Necessary and sufficient conditions for the well (1 + 5r)/(1 + r)⁵ to bind

In the continuum in three dimensions, H = −∇² − g v(r) (ħ = 1, mass ½), with v(r) = (1 + 5r)/(1 + r)⁵. For angular momenta ℓ = 0, 1, 2, 5, 6, 7 and 8, bound the coupling at which the first bound state appears.

Bounds and their coefficients are rounded outwards (lower bounds down, sufficient couplings up). The table of lower bounds and the errors come from the printed numbers.

With t = ln r and λ = ℓ + ½, a sector binds exactly when some w(t), which stands for √r times the radial function, has ∫(w′² + λ²w²) dt < g∫q w² dt, where q = r²v. Hölder's inequality and the sharp Sobolev inequality on the line then require g^p I(p) ≥ C(2λ)^(2p−1), with I(p) = ∫q^p dt and C = p^p Γ(p)²/((p − 1)^(p−1) Γ(2p)) (Glaser–Martin–Grosse–Thirring). p = 1 is Bargmann's condition. Below, y = 1 + r.

I(1) = ∫₁^∞ [5/y³ − 9/y⁴ + 4/y⁵] dy = 5/2 − 3 + 1 = 1/2 = 0.5, so g ≥ 4λ
I(5/4) = ∫ r^(3/2) (1 + 5r)^(5/4)/(1 + r)^(25/4) dr ≈ 0.294143, so g ≥ 6.8630λ^(6/5)
I(3/2) = ∫ r²(1 + 5r)^(3/2)/(1 + r)^(15/2) dr ≈ 0.177370, so g ≥ 8.0896λ^(4/3)
I(2) = ∫₁^∞ [25/y⁵ − 115/y⁶ + 211/y⁷ − 193/y⁸ + 88/y⁹ − 16/y¹⁰] dy = 25/4 − 23 + 211/6 − 193/7 + 11 − 16/9 = 17/252 ≈ 0.0674603, so g ≥ 8.8915λ^(3/2)
I(3) = ∫₁^∞ [125/y⁷ − 925/y⁸ + 2990/y⁹ − 5514/y¹⁰ + 6345/y¹¹ − 4665/y¹² + 2140/y¹³ − 560/y¹⁴ + 64/y¹⁵] dy = 125/6 − 925/7 + 1495/4 − 1838/3 + 1269/2 − 4665/11 + 535/3 − 560/13 + 32/7 = 43/4004 ≈ 0.0107393, so g ≥ 8.7522λ^(5/3)
I(4) = ∫₁^∞ [625/y⁹ − 6375/y¹⁰ + 29525/y¹¹ − 81955/y¹² + 151491/y¹³ − 195797/y¹⁴ + 180551/y¹⁵ − 118785/y¹⁶ + 54640/y¹⁷ − 16736/y¹⁸ + 3072/y¹⁹ − 256/y²⁰] dy = 625/8 − 2125/3 + 5905/2 − 81955/11 + 50497/4 − 195797/13 + 25793/2 − 7919 + 3415 − 16736/17 + 512/3 − 256/19 = 2021/1108536 ≈ 0.00182313, so g ≥ 8.3039λ^(7/4)
I(6) = 173947/3024791640 ≈ 0.0000575071, so g ≥ 7.5941λ^(11/6)
p → ∞ is Hardy's bound. q peaks at r ≈ 1.35, where dq/dr = −2r(−1 − 6r + 5r²)/(1 + r)⁶ vanishes, and q ≤ 0.19708 gives g ≥ 5.0740λ².

The resulting lower bounds on g are:
ℓ | p = 1 | 5/4 | 3/2 | 2 | 3 | 4 | 6 | ∞
0 | 2.00 | 2.98 | 3.210 | 3.143 | 2.75 | 2.46 | 2.13 | 1.26
1 | 6.00 | 11.1 | 13.8 | 16.33 | 17.202 | 16.88 | 15.9 | 11.4
2 | 10.0 | 20.6 | 27.4 | 35.1 | 40.30 | 41.274 | 40.74 | 31.7
5 | 22.0 | 53.0 | 78.5 | 114 | 149 | 164 | 172.9 | 153
6 | 26.0 | 64.8 | 98.1 | 147 | 198 | 219 | 234.8 | 214
7 | 30.0 | 77.0 | 118 | 182 | 251 | 282 | 305.3 | 285
8 | 34.0 | 89.4 | 140 | 220 | 309 | 351 | 384 | 366

As v never rises, the s wave also needs √g ∫√v dr ≥ π/2 (Calogero–Cohn), and ∫√v dr ≈ 1.69672 gives g ≥ 0.85. Martin's s-wave condition is g² ∫v dr ∫r²v dr ≥ 1. Here ∫v dr = 5/3 − 1 = 2/3 ≈ 0.666667 and ∫r²v dr = 5 − 7 + 13/3 − 1 = 4/3 ≈ 1.33333, so g ≥ 1.06.

Any trial w gives a sufficient coupling, the left side's integral over the right's. Calogero's has a kink at r = R, and the Sobolev optimizers are smooth.
ℓ = 0: √min(r/R, R/r) with R = 1.4 gives 1/0.25656, or 3.90. √sech(ln(r/1.4)) gives (3π/8)/0.363512, or 3.241.
ℓ = 1: min(r/R, R/r)^(3/2) with R = 1.4 gives 3/0.11932, or 25.2. sech²(3 ln(r/1.4)/4) gives (24/5)/0.278869, or 17.2124.
ℓ = 2: min(r/R, R/r)^(5/2) with R = 1.4 gives 5/0.075713, or 66.1. sech³(5 ln(r/1.4)/6) gives (64/7)/0.221167, or 41.340.
ℓ = 5: min(r/R, R/r)^(11/2) with R = 1.3 gives 11/0.035486, or 310. sech⁸(11 ln(r/1.4)/16) gives (32768/1105)/0.169836, or 174.61.
ℓ = 6: min(r/R, R/r)^(13/2) with R = 1.3 gives 13/0.030102, or 432. sech⁸(13 ln(r/1.4)/16) gives (32768/935)/0.146448, or 239.31.
ℓ = 7: min(r/R, R/r)^(15/2) with R = 1.3 gives 15/0.026130, or 575. sech⁸(15 ln(r/1.4)/16) gives (98304/2431)/0.128495, or 314.71.
ℓ = 8: min(r/R, R/r)^(17/2) with R = 1.4 gives 17/0.023080, or 737. sech⁸(17 ln(r/1.4)/16) gives (32768/715)/0.114340, or 400.9.

A validated node count gives the true thresholds, and relative errors are measured from the middle of its interval. The table has them for the better upper bound and for the best finite p above. Its last columns share out the latter's loss, unless that is negligible, between the two inequalities, in the true state (uncertified).
ℓ | between | upper bound's error | p | its error | Hölder's share | Sobolev's
0 | 3.2290 and 3.2291 | 0.37% | 3/2 | 0.59% | 61% | 39%
1 | 17.20697 and 17.20698 | 0.032% | 3 | 0.029% | 72% | 28%
2 | 41.3024 and 41.3025 | 0.091% | 4 | 0.069% | 55% | 45%
5 | 174.443 and 174.444 | 0.095% | 6 | 0.88% | 53% | 47%
6 | 239.116 and 239.117 | 0.081% | 6 | 1.8% | 53% | 47%
7 | 313.938 and 313.939 | 0.25% | 6 | 2.8% | 52% | 48%
8 | 398.90 and 398.91 | 0.50% | 6 | 3.7% | 52% | 48%